BeB⁸⁺ at a bond length of 3, lowest δ state: a lower bound from the local energy, built term by term

An electron moves around two fixed nuclei on the z axis: A, of charge 5, at z = −1.5, and B, of charge 4, at z = 1.5. The boron nucleus is A, not B. The electron's distances are a from A and b from B. E is the lowest level with angular momentum 2 about the z axis. In atomic units, without the constant Coulomb energy between A and B,
  H = −∇²/2 + V, with V = −5/a − 4/b.
A large variational calculation gives E ≈ −2.66409 (computed), and the continuum for this symmetry starts at 0. The task is to prove a lower bound without a basis set.

Use the prolate spheroidal coordinates λ = (a + b)/3 and μ = (a − b)/3, and let p = λ² − μ², so that λ ≥ 1, −1 ≤ μ ≤ 1 and V = 2μ/(3p) − 6λ/p. The lowest state is unique and has no nodes beyond those that its symmetry forces, so it is χ times a function of λ and μ, where χ = (x + iy)². As ∇²χ = 0, ∇²(χf) = χΔf, where Δf = ∇²f + 2∇χ·∇f/χ. Then
  |∇λ|² = 4(λ² − 1)/(9p), |∇μ|² = 4(1 − μ²)/(9p), ∇λ·∇μ = 0, Δλ = 8λ/(3p), Δμ = −8μ/(3p).

The local energy of φ = χ exp(−S) is
  W = Hφ/φ = V + ΔS/2 − |∇S|²/2.
For any state ψ of this form, integration by parts gives ⟨ψ|H − W|ψ⟩ = ∫|∇ψ − ψ∇φ/φ|²/2 ≥ 0, so E ≥ inf W (Barta's inequality). Here S must be finite inside the region. It may have cusps, but no kink across a surface, which would add a delta function to W. W is concave in the coefficients of S, so optimizing them is a convex problem with one constraint for each configuration, and only a few constraints are active. Adding a multiple of f to S changes W at the rate Δf/2 − ∇S·∇f. It can raise the best bound by at most its coefficient times the sum of these rates, weighted by the active constraints' Lagrange multipliers. Limits are for ε → 0⁺. Where W diverges, the constraint is that its leading coefficient is not negative, and the rates are those of that coefficient. The rates use the printed coefficients. Multipliers and optimized values are only computed. The multipliers add up to 1, apart from those where W diverges, and negligible ones are left out. “Proved” means that W ≥ the bound, with its denominators cleared, was verified rigorously for all configurations by Bernstein subdivision. Proved bounds are rounded down, and the gaps and their percentages come from the bounds and E as printed.

Start with S = αλ + βμ, for which
  W = −2α²(λ² − 1)/(9p) − 2β²(1 − μ²)/(9p) + 2(2α − 9)λ/(3p) + 2(1 − 2β)μ/(3p).
With β = 0.5 and α = 4.5, E ≥ −4.5 is proved, which leaves a gap of 1.8 to the computed E.
At the optimum, the active constraints are:
  (1) λ = 2, μ = 1 (on the axis, 1.5 from B): W = −2α²/9 + 8α/9 − 4β/9 − 34/9, multiplier 1
  (2) λ = 1, μ = ε − 1 (at A): εW → 2α/3 + 2β/3 − 10/3, multiplier 1.2
  (3) λ = 1 + ε, μ = 1 (at B): εW → 2α/3 − 2β/3 − 8/3, multiplier 0.5
Constraint (1) lies on μ = 1, where
  W = −2α²/9 + 2(1 − 2β)/(3(λ² − 1)) + 2(2α − 9)λ/(3(λ² − 1)).

Each new term comes from a scan of simple ones, with constants sized from the variational wave function. Every candidate in turn is added, with all the coefficients roughly optimized, and one is picked by how much of the gap it closes, with a penalty for a long Δf. The other candidates shown are sampled afterwards, favouring those that gain, but leaving out any that beat it or nearly tie. Pairs of the candidates shown are tried too, though some may be skipped. A pair is kept only if it looks clearly better than those tried that include the term picked and have no tiny coefficient. The search also tries dropping a term that it added earlier, or changing any constant in it. These tries are reported only when they are adopted.

Round 1. About 50 candidates are tried for a term γf, including these:
  f = μ⁶, Δf = 8(5μ⁴ − 11μ⁶)/(3p).
  f = μ/λ, Δf = −8(μ/λ³ + 5μ/λ)/(9p).
  f = μ⁴, Δf = 16(μ² − 3μ⁴)/(3p).
  f = ln(1 + λ²), Δf = (8(7λ² − 1)/(1 + λ²) + 16(λ² − λ⁴)/(1 + λ²)²)/(9p).
  f = μ/(0.5 + λ), Δf = (−24μ/(0.5 + λ) − 24λμ/(0.5 + λ)² + 8μ(λ² − 1)/(0.5 + λ)³)/(9p).
  f = 1/(4 − μ), Δf = (8(1 − μ²)/(4 − μ)³ − 24μ/(4 − μ)²)/(9p).
  f = 1/(3 + μ), Δf = (24μ/(3 + μ)² + 8(1 − μ²)/(3 + μ)³)/(9p).
With all the coefficients optimized again:
  f | rates at (1), (2), (3) | weighted sum | best γ | bound
  μ⁶ | −2.7, −4, −4 | −9.5 | −0.73 | −3.08
  μ/λ | 0.11, 1.3, −1.3 | 1.0 | no gain (meaning under about 1% of what is left to gain)
  μ⁴ | −1.8, −2.7, −2.7 | −6.4 | −0.84 | −2.92
  ln(1 + λ²) | −0.94, 0.67, 0.67 | 0.20 | no gain
  μ/(0.5 + λ) | 0.028, 0.74, −0.74 | 0.55 | no gain
  1/(4 − μ) | −0.049, 0.027, −0.074 | −0.054 | −61 | −2.70
  1/(3 + μ) | 0.028, −0.17, 0.042 | −0.16 | −25 | −2.84
Keep 1/(4 − μ), so that S = αλ + βμ + γ/(4 − μ).
With γ = −62, β = 4.66 and α = 3.1, E ≥ −2.703 is proved, which leaves a gap of 0.039.
At the optimum, the active constraints are:
  (1) λ = 1.6, μ = −0.57 (1.5 from A): multiplier 0.64
  (2) λ = 1.6, μ = 0.4 (1.8 from B): multiplier 0.36

Round 2. About 50 candidates are tried for a term δf, including these:
  f = μ³, Δf = 8(μ − 4μ³)/(3p).
  f = ln(2 − μ²), Δf = (8(7μ² − 1)/(2 − μ²) + 16(μ⁴ − μ²)/(2 − μ²)²)/(9p).
  f = 1/λ², Δf = −8(1/λ⁴ + 1/λ²)/(3p).
  f = ln(0.5 + λ), Δf = (24λ/(0.5 + λ) − 4(λ² − 1)/(0.5 + λ)²)/(9p).
With all the coefficients optimized again:
  f | rates at (1), (2) | weighted sum | best δ | bound
  μ³ | −0.12, 0.089 | −0.045 | −0.025 | −2.701
  ln(2 − μ²) | −0.034, −0.011 | −0.026 | −0.087 | −2.699
  1/λ² | 0.15, 0.14 | 0.15 | 0.098 | −2.688
  ln(0.5 + λ) | −0.039, −0.036 | −0.038 | −0.74 | −2.676
Keep ln(0.5 + λ), so that S = αλ + βμ + γ/(4 − μ) + δ ln(0.5 + λ).
With δ = −0.74, γ = −61, β = 4.59 and α = 3.43, E ≥ −2.6761 is proved, which leaves a gap of 0.012.
At the optimum, the active constraints are:
  (1) λ = 1.72, μ = −0.57 (1.7 from A): multiplier 0.49
  (2) λ = 1.72, μ = 0.39 (2.0 from B): multiplier 0.44
  (3) λ = 1, μ = −0.57 (between A and B, 0.65 from A): multiplier 0.07
Constraint (3) lies on λ = 1, where
  W = 2(6α + 4δ − 27)/(9(1 − μ²)) + 2(1 − 2β)μ/(3(1 − μ²)) − 4γμ/(3(1 − μ²)(4 − μ)²) + 4γ/(9(4 − μ)³) − 2(β + γ/(4 − μ)²)²/9.

Round 3. About 40 candidates are tried for a term ηf, including these:
  f = ln(0.5 + μ²), Δf = (8(1 − 7μ²)/(0.5 + μ²) + 16(μ⁴ − μ²)/(0.5 + μ²)²)/(9p).
  f = λμ, Δf = 0.
  f = 1/(1.5 − μ), Δf = (8(1 − μ²)/(1.5 − μ)³ − 24μ/(1.5 − μ)²)/(9p).
  f = 1/(2 − μ), Δf = (8(1 − μ²)/(2 − μ)³ − 24μ/(2 − μ)²)/(9p).
  f = 1/λ².
  f = ln(0.1 + μ²), Δf = (8(1 − 7μ²)/(0.1 + μ²) + 16(μ⁴ − μ²)/(0.1 + μ²)²)/(9p).
With all the coefficients optimized again:
  f | rates at (1), (2), (3) | weighted sum | best η | bound
  ln(0.5 + μ²) | −0.11, −0.097, −0.42 | −0.13 | −0.065 | −2.6685
  λμ | 0.26, −0.35, −0.74 | −0.078 | no gain
  1/(1.5 − μ) | 0.036, −0.042, 0.14 | 0.0090 | 0.35 | −2.6734
  1/(2 − μ) | 0.022, −0.035, 0.084 | 0.0013 | 1.6 | −2.6744
  1/λ² | 0.17, 0.16, −4.0 | −0.13 | −0.0080 | −2.6752
  ln(0.1 + μ²) | −0.41, −0.65, −1.6 | −0.60 | −0.0076 | −2.6719
Keep ln(0.5 + μ²), so that S = αλ + βμ + γ/(4 − μ) + δ ln(0.5 + λ) + η ln(0.5 + μ²).
With η = −0.065, δ = −0.75, γ = −53.8, β = 4.157 and α = 3.428, E ≥ −2.6687 is proved, which leaves a gap of 0.0046.
At the optimum, the active constraints are:
  (1) λ = 1.73, μ = −0.71 (1.5 from A): multiplier 0.37
  (2) λ = 1.72, μ = −0.06 (2.5 from A): multiplier 0.3
  (3) λ = 1.72, μ = 0.39 (2.0 from B): multiplier 0.24
  (4) λ = 1, μ = −0.1 (between A and B, 1.4 from A): multiplier 0.07
  (5) λ = 1, μ = −0.7 (between A and B, 0.45 from A): multiplier 0.02

Round 4. About 40 candidates are tried for a term ζf, including these:
  f = ln(3 − μ²), Δf = (8(7μ² − 1)/(3 − μ²) + 16(μ⁴ − μ²)/(3 − μ²)²)/(9p).
  f = 1/(3 + μ).
  f = 1/(1.5 − μ).
  f = 1/λ, Δf = −8(1/λ³ + 2/λ)/(9p).
  f = μ/(5 + λ), Δf = (−24μ/(5 + λ) − 24λμ/(5 + λ)² + 8μ(λ² − 1)/(5 + λ)³)/(9p).
  f = ln(5 + λ + μ), Δf = (24(λ − μ)/(5 + λ + μ) + 4(μ² − λ²)/(5 + λ + μ)²)/(9p).
With all the coefficients optimized again:
  f | rates at (1), (2), (3), (4), (5) | weighted sum | best ζ | bound
  ln(3 − μ²) | 0.075, −0.055, −0.0032, −0.17, 0.33 | 0.0052 | 0.13 | −2.6683
  1/(3 + μ) | −0.0344, 0.0185, 0.0190, 0.0541, −0.157 | −0.0020 | −0.87 | −2.6680
  1/(1.5 − μ) | 0.053, −0.0054, −0.047, −0.0094, 0.25 | 0.011 | 0.26 | −2.6665
  1/λ | 0.13, 0.10, 0.11, −1.3, −2.6 | −0.039 | −0.028 | −2.6678
  μ/(5 + λ) | 0.029, −0.016, −0.025, −0.047, 0.22 | 0.0010 | no gain
  ln(5 + λ + μ) | 0.0014, −0.042, −0.049, 0.17, 0.68 | 0.0017 | no gain
Keep 1/(1.5 − μ), so that S = αλ + βμ + γ/(4 − μ) + δ ln(0.5 + λ) + η ln(0.5 + μ²) + ζ/(1.5 − μ).
With ζ = 0.26, η = −0.067, δ = −0.75, γ = −56.2, β = 4.217 and α = 3.4253, E ≥ −2.6666 is proved, which leaves a gap of 0.0025.
At the optimum, the active constraints are:
  (1) λ = 1.73, μ = −0.66 (1.6 from A): multiplier 0.43
  (2) λ = 1.72, μ = −0.12 (2.4 from A): multiplier 0.33
  (3) λ = 1.72, μ = 0.5 (1.8 from B): multiplier 0.16
  (4) λ = 1, μ = −0.1 (between A and B, 1.4 from A): multiplier 0.06
  (5) λ = 1, μ = −0.66 (between A and B, 0.51 from A): multiplier 0.02
  (6) λ = 1 + ε, μ = 1 (at B): εW → 2α/3 − 2β/3 − 2γ/27 + 4δ/9 − 8ζ/3 − 8η/9 − 8/3, multiplier 0.0024

Round 5. About 35 candidates are tried for a term κf, including these:
  f = ln(2 − μ²).
  f = ln(1.2 + μ), Δf = (4(μ² − 1)/(1.2 + μ)² − 24μ/(1.2 + μ))/(9p).
  f = λμ.
  f = μ², Δf = 8(1 − 7μ²)/(9p).
  f = 1/λ.
With all the coefficients optimized again:
  f | rates at (1), (2), (3), (4), (5), (6) | weighted sum | best κ | bound
  ln(2 − μ²) | 0.045, −0.088, 0.036, −0.26, 0.21, 1.3 | −0.012 | −0.033 | −2.66621
  ln(1.2 + μ) | 0.15, −0.16, −0.15, −0.47, 0.66, −0.30 | −0.028 | −0.0093 | −2.66627
  λμ | 0.404, −0.156, −0.454, −0.445, −0.791, 0 | 0.0071 | no gain
  μ² | −0.126, 0.173, −0.0984, 0.507, −0.570, −1.33 | 0.0030 | no gain
  1/λ | 0.12, 0.10, 0.11, −1.3, −2.4, −0.67 | −0.025 | −0.028 | −2.66578
Keep 1/λ, so that S = αλ + βμ + γ/(4 − μ) + δ ln(0.5 + λ) + η ln(0.5 + μ²) + ζ/(1.5 − μ) + κ/λ.
With κ = −0.03, ζ = 0.26, η = −0.067, δ = −0.832, γ = −56.2, β = 4.2166 and α = 3.4524, E ≥ −2.66583 is proved, which leaves a gap of 0.0017.
At the optimum, the active constraints are:
  (1) λ = 1.96, μ = −0.12 (2.8 from A): multiplier 0.324
  (2) λ = 1.98, μ = −0.66 (2.0 from A): multiplier 0.25
  (3) λ = 1.31, μ = −0.66 (0.98 from A): multiplier 0.17
  (4) λ = 1.33, μ = −0.12 (1.8 from A): multiplier 0.16
  (5) λ = 1.33, μ = 0.5 (1.2 from B): multiplier 0.09
  (6) λ = 2, μ = 1 (on the axis, 1.5 from B): multiplier 0.004
  (7) λ = 2, μ = 0.5 (2.3 from B): multiplier 0.002

Round 6. About 30 candidates are tried for a term νf, including these:
  f = μ⁴.
  f = μ/(5 + λ).
  f = ln(0.2 + μ²), Δf = (8(1 − 7μ²)/(0.2 + μ²) + 16(μ⁴ − μ²)/(0.2 + μ²)²)/(9p).
  f = μ².
  f = 1/(2 + μ), Δf = (24μ/(2 + μ)² + 8(1 − μ²)/(2 + μ)³)/(9p).
  f = λμ², Δf = 8(λ − 4λμ²)/(9p).
With all the coefficients optimized again:
  f | best ν | bound
  μ⁴ | 0.013 | −2.66532
  μ/(5 + λ) | no gain
  ln(0.2 + μ²) | 0.0073 | −2.66555
  μ² | no gain
  1/(2 + μ) | 0.092 | −2.66549
  λμ² | no gain
Keep μ⁴, so that S = αλ + βμ + γ/(4 − μ) + δ ln(0.5 + λ) + η ln(0.5 + μ²) + ζ/(1.5 − μ) + κ/λ + νμ⁴.
With ν = 0.013, κ = −0.03, ζ = 0.276, η = −0.0485, δ = −0.832, γ = −58.85, β = 4.3723 and α = 3.452, E ≥ −2.66539 is proved, which leaves a gap of 0.0013.

In all, S = 3.452λ + 4.3723μ − 58.85/(4 − μ) − 0.832 ln(0.5 + λ) − 0.0485 ln(0.5 + μ²) + 0.276/(1.5 − μ) − 0.03/λ + 0.013μ⁴
gives E ≥ −2.66539. The gap is 0.071% of the first one, and 0.049% of the binding energy. Optimized, all the terms give −2.66532, and leaving out one that was added earlier would give:
  without 1/(4 − μ): −2.6815
  without ln(0.5 + λ): −2.6744
  without ln(0.5 + μ²): −2.6681
  without 1/(1.5 − μ): −2.6678
  without 1/λ: −2.66605